Josephson array at offset charge 1/4 on the plane of coupled ladders: moment bootstrap

On the infinite plane of coupled ladders (a square lattice whose horizontal bonds are, column by column, rungs and links), each site has a phase θ and an integer charge n = −i∂/∂θ. A site has 2 leg bonds, 1 rung bond and 1 link bond. With ν = n − 1/4 and θ_ij = θ_i − θ_j,
H = ½ Σ ν_i² − 0.1 Σ_leg cos θ_ij − 0.2 Σ_rung cos θ_ij − 0.01 Σ_link cos θ_ij.
Bound the ground-state energy per site, e.

Bounds and proved ranges are rounded outwards (lower ends down, upper ends up). Gaps come from the rounded bounds.

A first lower bound is an uncertainty relation. Let C + iS = 0.1 Σ_leg exp i(θ − θ_j) + 0.2 exp i(θ − θ_rung) + 0.01 exp i(θ − θ_link) around a site, so that C² + S² ≤ 0.1681. For A = ν − i(3/4)S, A†A ≥ 0 reads ν² ≥ ¾C − (9/16)S². A site's energy is at least ½ν² − ½C ≥ (9/32)C² − (1/8)C − 15129/320000, so e ≥ −0.062. Using instead ν² ≥ 1/16 and C ≤ 0.41 gives −0.17375.

Trial states give the upper bounds 0.0306 from a mean-field product with ⟨n⟩ = 0.04 and |⟨exp iθ⟩| = 0.27; 0.0187 from a product of clusters of 4 sites. A pair gas starts from n = 0 everywhere, with energy 0.03125. Exciting a bond to the normalized first-order correction to its two sites costs Δ = 1, with matrix element τ = 0.05√2, 0.1√2 and 0.007071 on leg, rung and link bonds. Let ψ be the square root of a distribution that excites disjoint bonds with weight y² each, y = 0.067, 0.14 and 0.0067. As ψ ≥ 0 and no off-diagonal element of H is positive, other hops can be dropped, and a bond that is excited with probability w adds at most w(Δ − 2τ/y). The monomer–dimer recursion gives w ≥ 0.004263, 0.01889 and 0.00004245. With 1, 1/2 and 1/2 bonds per site that adds at most −0.01439, so e ≤ 0.0169.

The bootstrap works with the moments of a large periodic lattice's ground state, which stays a ground state when averaged over the space group, complex conjugation and the global phase. Let 1 be a neighbour of site 0 across a leg bond, 2 be a neighbour across a rung bond and 3 be a neighbour across a link bond, with a prime for another such neighbour, and average over the choices. Products are Weyl-ordered. Then
e = ½⟨ν²⟩ − 0.1⟨cos(θ₀ − θ₁)⟩ − 0.1⟨cos(θ₀ − θ₂)⟩ − 0.005⟨cos(θ₀ − θ₃)⟩.
Minimizing this under constraints that the ground state obeys gives a lower bound. For any operators O, the matrix ⟨O†O′⟩ is positive (positivity), and ⟨[H, O]⟩ = 0 (stationarity). As no O can lower the energy, the matrix G(O, O′) = ½⟨O†[H, O′] + O′†[H, O]⟩ is positive too (stability). For example,
⟨[H, ν₀ exp i(θ₀ − θ₁)]⟩ = −0.05 − 0.05⟨cos(θ₁ − θ₁′)⟩ − 0.1⟨cos(θ₁ − θ₂)⟩ − 0.005⟨cos(θ₁ − θ₃)⟩ − ⟨ν₀ν₁ cos(θ₀ − θ₁)⟩ + ⟨ν₀² cos(θ₀ − θ₁)⟩ + 0.05⟨cos(2θ₀ − 2θ₁)⟩ + 0.05⟨cos(2θ₀ − θ₁ − θ₁′)⟩ + 0.1⟨cos(2θ₀ − θ₁ − θ₂)⟩ + 0.005⟨cos(2θ₀ − θ₁ − θ₃)⟩ = 0
⟨[H, ν₀ exp i(θ₀ − θ₂)]⟩ = −0.1 − 0.1⟨cos(θ₁ − θ₂)⟩ − 0.005⟨cos(θ₂ − θ₃)⟩ − ⟨ν₀ν₂ cos(θ₀ − θ₂)⟩ + ⟨ν₀² cos(θ₀ − θ₂)⟩ + 0.1⟨cos(2θ₀ − 2θ₂)⟩ + 0.1⟨cos(2θ₀ − θ₁ − θ₂)⟩ + 0.005⟨cos(2θ₀ − θ₂ − θ₃)⟩ = 0
G(exp(iθ), exp(iθ)) = 1/2 + ⟨ν⟩
G(exp(−iθ), exp(−iθ)) = 1/2 − ⟨ν⟩
G(exp i(θ₀ − θ₁), exp i(θ₀ − θ₁)) = 1

The first rung is positivity for the operators 1, ν₀, and ν_j and exp ±iθ_0j for the 4 neighbours j of site 0. Later rungs add stationarity and stability, which grow with the moments in use, and these groups of operators (not counting any that the first rung has):
phases (25 operators): exp iθ within three steps
far (32 operators): ν and exp iθ_ij on bonds with an end within one step
two-step (28 operators): exp iθ_ik for two-step paths ijk that contain site 0
doubles (44 operators): exp 2iθ_ij on bonds at site 0, and exp ±i(θ_ji + θ_jk) for paths ijk that contain site 0
kicks (52 operators): exp iθ_i times 1, ν_i, ν_j or exp iθ_ij, and adjoints, on the same bonds
currents (16 operators): ν_i exp ±iθ_ij there
integers: ⟨O†N(N − 1)O′⟩ is positive for phase factors O, as N = n₀ or n₀ + n_j is a whole number
Each dual certificate is checked in interval arithmetic. Its residual is controlled by a priori bounds from ⟨ν²⟩ ≤ 0.48, which holds because e is at most the energy of n = 0.

Each row keeps the earlier constraints. Where there was a choice, the first column shows the gap that each candidate would leave, and the best was taken. Gaps to 0.0169 are relative to the best trial state's gain over the state n = 0, which is 1/32 − 0.0169 ≈ 0.0144.
gap if added | added | moments | largest matrix | e ≥ | gap | seconds (other candidates excluded)
– | first rung | 33 | 14 | −0.0457 | 435% | 0.02
phases 435%, far 407%, two-step 360%, doubles 322%, kicks 275%, currents 277%, integers 288%, stationarity 435%, stability 435% | kicks | 133 | 26 | −0.0227 | 275% | 0.04
phases 274%, far 275%, two-step 269%, doubles 275%, currents 275%, integers 84%, stationarity 269%, stability 275% | integers | 218 | 26 | 0.0048 | 84% | 0.07
phases 83%, far 84%, two-step 81%, doubles 83%, currents 78%, stationarity 78%, stability 84% | currents | 222 | 30 | 0.0057 | 78% | 0.09
phases 78%, far 71%, two-step 58%, doubles 67%, stationarity 67%, stability 78% | two-step | 662 | 58 | 0.0086 | 58% | 0.4
phases 58%, far 55%, doubles 49%, stationarity 51%, stability 58% | doubles | 1141 | 102 | 0.0099 | 49% | 1
phases 49%, far 47%, stationarity 39%, stability 49% | stationarity | 1141 | 102 | 0.0113 | 39% | 2
phases 39%, far 36%, stability 39% | far | 1599 | 134 | 0.0117 | 36% | 4
phases 36%, stability 36% | phases | 1672 | 134 | 0.0117 | 36% | 5
– | stability | 1955 | 134 | 0.0117 | 36% | 8
The last rung has 144 stationarity equations. Its gap is 237% without integers, 66% without currents, 47% without doubles, 47% without stationarity, 47% without two-step, 39% without far and still 36% without any one of kicks, phases or stability.

Some optimal moments of the first and last rungs follow. They are uncertified, and quantities at an optimum use their unrounded values. Extremizing a moment on the last rung, with the energy held below the best trial state's, proves a range for it. A dash marks a first-rung moment that isn't in e, or a range that wasn't calculated.
moment | first rung | last rung | proved range
⟨ν⟩ | – | −0.21 | −0.27 to −0.09
⟨ν²⟩ | 0.067 | 0.123 | 0.086 to 0.185
⟨cos(θ₀ − θ₁)⟩ | 0.38 | 0.22 | 0.07 to 0.36
⟨cos(θ₀ − θ₂)⟩ | 0.404 | 0.278 | –
⟨cos(θ₀ − θ₃)⟩ | 0.270 | 0.091 | –
⟨ν₀ν₁⟩ | – | 0.032 | –
⟨cos(2θ₀ − 2θ₁)⟩ | – | 0.001 | –
The bounds leave open whether the mean charge ⟨n⟩ = ⟨ν⟩ + 1/4 is exactly 0. In all, 0.0117 ≤ e ≤ 0.0169.

With kicks, integers, currents, two-step and doubles added, at other Josephson couplings:
factor | e ≥ | trial state's e | ⟨ν⟩
1/4 | 0.030298 | 0.030314 | −0.25005 to −0.24977
1/2 | 0.02725 | 0.02754 | −0.2508 to −0.2439
2 | −0.076 | −0.046 | −0.28 to 0.20
4 | −0.312 | −0.270 | −0.29 to 0.28